Density-matrix conditions for a 12-site piece of the triangular lattice in the attractive Hubbard model

The sites, with one orbital each, lie on a triangular grid:

   1       2
 3   4   5   6   7   8
       9  10      11
        12

The 18 nearest-neighbour bonds are 3–4–5–6–7–8, 9–10, 1–3, 1–4, 2–5, 2–6, 4–9, 5–9, 5–10, 6–10, 7–11, 8–11, 9–12 and 10–12. The Hamiltonian is H = −Σ tᵢⱼhᵢⱼ + U Σ nᵢ↑nᵢ↓, where hᵢⱼ = Σσ (c†ᵢσ cⱼσ + h.c.) hops along a bond. The hopping tᵢⱼ is −0.5 on 10–12, and −1 on the other bonds, with U = −2.

We bound E₀, the lowest energy of this finite lattice model with 12 electrons and any spin, by minimizing ⟨H⟩ under conditions that every two-electron density matrix obeys. The dual solutions are verified in interval arithmetic.

Bounds are rounded outwards (lower ones down, upper ones up, after a tiny safety margin that can shift even round values). Gaps, gains and their percentages come from the printed numbers.

The one-electron levels are −2.045, −1.865, −1.594, −1 (twice), −0.766, −0.315, −0.054, 1.116, 1.823, 2.218 and 3.482, so 12 free electrons close a shell below a gap of 0.451. The best determinant found gives E₀ ≤ −23.128 and a Lanczos vector of spin 0 over 853,776 determinants gives E₀ ≤ −23.763, a correlation energy of 0.635.

Averaged over spin rotations and the four permutations of the sites that preserve H, the one- and two-electron density matrices have 2967 distinct entries, which fix ⟨H⟩ and are tied by ⟨Σnᵢ⟩ = 12 and ⟨c†c(Σnᵢ − 12)⟩ = 0. Condition D asks for ⟨A†A⟩ ≥ 0 for every combination A of products cc, which gives blocks of 78 singlet and 66 triplet pairs. Alone, it lets all 66 electron pairs take the ground state of two electrons with the one-body terms divided by 11. That energy is at least −2.0549 for a singlet and −0.3555 for a triplet, so E₀ ≥ 66×(−2.0549) = −135.6234. This puts 5.16 electrons in one orbital.

Q does the same for c†c†, and G for c†c less a constant, with 144 charge and 144 spin operators. T1 and T2 ask for ⟨A†A + AA†⟩ ≥ 0 with A made of ccc or of c†cc, in which three-electron terms cancel. Here their terms lie on at most two sites or on one of the 29 connected triples. Symmetry splits the blocks further.

conditions | largest block | seconds | E₀ ≥ | gap/correlation energy
DQ | 57 | 6.1 | −132.001 | 17045%
DG | 102 | 11 | −23.973 | 33%
DQG | 102 | 15 | −23.943 | 28%
DQG + T1 | 142 | 17 | −23.925 | 26%
DQG + T2 terms within a bond | 102 | 18 | −23.941 | 28%
DQG + T2 terms on any two sites | 286 | 22 | −23.900 | 22%
DQG + T1 + T2 | 436 | 66 | −23.837 | 12%

The optima found violate the missing conditions by these lowest eigenvalues, for A with a unit vector of coefficients over distinct products of spin orbitals.

optimum | Q (singlet, triplet) | G (charge, spin) | T1 (spin ½, 3/2) | T2 (spin ½, 3/2)
D | −2.7, −2.6 | −16, −26 | −3.5, −3.4 | −26, −26
DQ | imposed | −0.55, −5.0 | −0.50, −0.50 | −5.0, −5.0
DG | −0.051, −0.0095 | imposed | −0.019, −0.0077 | −0.027, −0.011
DQG | imposed | imposed | −0.012, −0.0057 | −0.020, −0.0098
DQG + T1 | imposed | imposed | imposed | −0.013, −0.0064

A most violated T2 operator at the DQG optimum has 1%, 70% and 29% of its weight on one, two and three sites. Of the 0.106 that T1 and T2 gain together, T1 alone brings 17% and T2 within bonds 2%. Taking one block out of DQG lowers its unrounded bound by 108.058 for G's spin block, 0.073 for D's singlets, 0.022 for G's charge block, 0.021 for Q's singlets and 0.002 for D's triplets, and by under 0.001 for Q's triplets. Some of the uncertified optimal moments compare with the symmetry-averaged trial state's as follows.

moment | DQ | DQG | all five | trial state
⟨n₁⟩ | 1.000 | 1.162 | 1.162 | 1.163
⟨n₂⟩ | 1.000 | 0.468 | 0.459 | 0.435
⟨n₄⟩ | 1.000 | 1.074 | 1.081 | 1.091
⟨n₅⟩ | 1.000 | 1.172 | 1.172 | 1.179
⟨n₆⟩ | 1.000 | 0.920 | 0.915 | 0.908
⟨n₁↑n₁↓⟩ | 5.500 | 0.423 | 0.420 | 0.416
⟨n₂↑n₂↓⟩ | 5.500 | 0.124 | 0.114 | 0.098
⟨n₄↑n₄↓⟩ | 5.500 | 0.361 | 0.348 | 0.346
⟨n₅↑n₅↓⟩ | 5.500 | 0.410 | 0.396 | 0.391
⟨n₆↑n₆↓⟩ | 5.500 | 0.288 | 0.274 | 0.263
⟨h₁₃⟩ | 0.000 | −1.499 | −1.506 | −1.529
⟨h₁₄⟩ | 0.000 | −0.819 | −0.820 | −0.820
⟨h₂₅⟩ | 0.000 | −0.836 | −0.840 | −0.838
⟨h₂₆⟩ | 0.000 | −0.696 | −0.701 | −0.696
⟨h₄₅⟩ | 0.000 | −0.896 | −0.912 | −0.914
⟨S₁·S₃⟩ | 0.000 | −0.148 | −0.151 | −0.158
⟨S₁·S₄⟩ | 0.000 | −0.052 | −0.056 | −0.058
⟨S₂·S₅⟩ | 0.000 | −0.051 | −0.054 | −0.057
⟨S₂·S₆⟩ | 0.000 | −0.041 | −0.046 | −0.048
natural occupation 5 | 1.000 | 1.912 | 1.915 | 1.927
natural occupation 6 | 1.000 | 1.833 | 1.840 | 1.875
natural occupation 7 | 1.000 | 0.185 | 0.173 | 0.141
natural occupation 8 | 1.000 | 0.122 | 0.116 | 0.082

As U varies, the first three rungs give these lower bounds.

U | best determinant | trial spin | E₀ ≤ | DQ | DG | DQG | last gap/correlation energy
−4 | −30.707 | 0 | −32.460 | −264.001 | −33.073 | −33.014 | 32%
1 | −13.337 | 0 | −13.512 | −14.159 | −13.601 | −13.579 | 38%
2 | −10.393 | 1 | −11.057 | −12.868 | −11.519 | −11.413 | 54%
4 | −6.175 | 1 | −7.580 | −11.274 | −8.717 | −8.575 | 71%
8 | −3.213 | 1 | −4.257 | −9.353 | −5.691 | −5.514 | 120%
16 | −1.621 | 1 | −2.221 | −7.231 | −3.226 | −3.115 | 149%